The ground-state spin of Cr₄Fe₂ as a doubly bridged pair of triangles

Sites 1, 6 are Fe³⁺ (s = 5/2); sites 2, 3, 4, 5 are Cr³⁺ (s = 3/2). H = Σ J Sᵢ·Sⱼ over 8 bonds (model values, cm⁻¹):
J = 30 on 1–2, 4–6
J = 20 on 1–3, 2–3, 4–5, 5–6
J = 10 on 2–5, 3–4
Without diagonalizing, which total spin from 0 to 11 has the least energy E(S)? M is the total Sᶻ.

Bounds are rounded outwards (lower ones down, upper ones up). Differences and the percentage come from the printed bounds.

Lieb–Mattis fails on the loop 1–2–3–1, with its 3 antiferromagnetic bonds. A best collinear state turns 2, 3, 6 down and frustrates 2–3, 4–5, for an energy −510 + 2×90 = −330 and |M| = 0.

S(A) sums the spins on the sites A, and a ⊗ b → c gives the sizes of two spins and of their sum. In a coupled state Sᵢ acts as gᵢS(A) (projection theorem), with g = 1 at first. Joining A to B adds the energy K times the product S(A)·S(B), where K = Σ J gᵢgⱼ over the bonds between them:
  Align S(2,3) to 3: g = 1/2, inner bonds 20×2.25 = 45.
  Align S(4,5) to 3: g = 1/2, inner bonds 20×2.25 = 45.
  S(4,5) with S₆, 3 ⊗ 5/2 → 1/2: product (0.75 − 12 − 8.75)/2 = −10, K = 30×(1/2) + 20×(1/2) = 25, energy −250; g scales by (12 − 10)/0.75 = 8/3 and −5/3.
  S₁ with S(2,3), 5/2 ⊗ 3 → 1/2: product (0.75 − 8.75 − 12)/2 = −10, K = 30×(1/2) + 20×(1/2) = 25, energy −250; g scales by (8.75 − 10)/0.75 = −5/3 and 8/3.
  S(1,2,3) with S(4,5,6), 1/2 ⊗ 1/2 → 0: product (0 − 0.75 − 0.75)/2 = −0.75, K = 2×10×(4/3)×(4/3) = 320/9, energy −80/3.
So min E ≤ 2×45 − 2×250 − 80/3 = −1310/3, with S = 0. A matrix-product state certifies E(0) ≤ −447.27. Any sector with a lower bound above that is out.

Split H − 30M into solvable pieces, whose minima add up to a lower bound. M′ is a piece's own M:
  10 S₂·S(1,5) is least at 3/2 ⊗ 4 → 5/2: 10×(−7.5) = −75; likewise S₄·S(3,6)
  10 S(1,2,3)² − 30M′ is least at spin 1/2: 10×0.75 − 30×(1/2) = −7.5; likewise S(4,5,6)²
Bonds in several pieces get their full J: 20 + 10 = 30 on 1–2 (and bonds equivalent by symmetry). The pieces' fields total 30 on every site. Subtract the squares' s(s+1) terms, 325. The sum is −2×75 − 2×7.5 − 325 = −490, so at M = S, E(S) ≥ −490 + 30S. That reaches −447.27 at S ≈ 1.42, and excludes S ≥ 2.

A moment bound minimizes ⟨H⟩ requiring only ⟨O†O⟩ ≥ 0 for spin polynomials O of a given degree (at degree 3, scalars and vectors on connected sites), and that S² acts as S(S+1) in the moments used. Optimality adds two facts about a sector's lowest state: ⟨[H, Sᵢ·Sⱼ×Sₖ]⟩ = 0, and ⟨[O, [H, O]]⟩ ≥ 0 for O = Σ c Sᵢ·Sⱼ. Certified bounds on E(S) (costs are for S = 0):
S | multiplets | degree 1 (9 moments, <0.1 s) ≥ | degree 2 (75, <0.1 s) ≥ | + optimality (75, 0.1 s) ≥ | + degree 3 (279, 1 s) ≥ | trial ≤
0 | 43 | −498.55 | −449.77 | −449.00 | −447.37 | −447.27
1 | 119 | −495.59 | −440.70 | −440.21 | −437.23 | −436.66
The spins not listed are already excluded.

Degree 1 removes none; degree 2 removes S = 1. E(0) is enclosed to 0.1 cm⁻¹ (0.022% of 447.27). So the ground state has S = 0, as the collinear state suggests. The lowest level of another spin lies between −437.23 + 447.27 = 10.04 and −436.66 + 447.37 = 10.71 cm⁻¹ higher.

Uncertified, symmetrized ⟨Sᵢ·Sⱼ⟩ at S = 0 in the last relaxation (trial state in brackets), for one bond of each symmetry class: −4.93 (−4.94) on 1–2, −4.77 (−4.77) on 1–3, 2.06 (2.07) on 2–3, −2.17 (−2.16) on 2–5.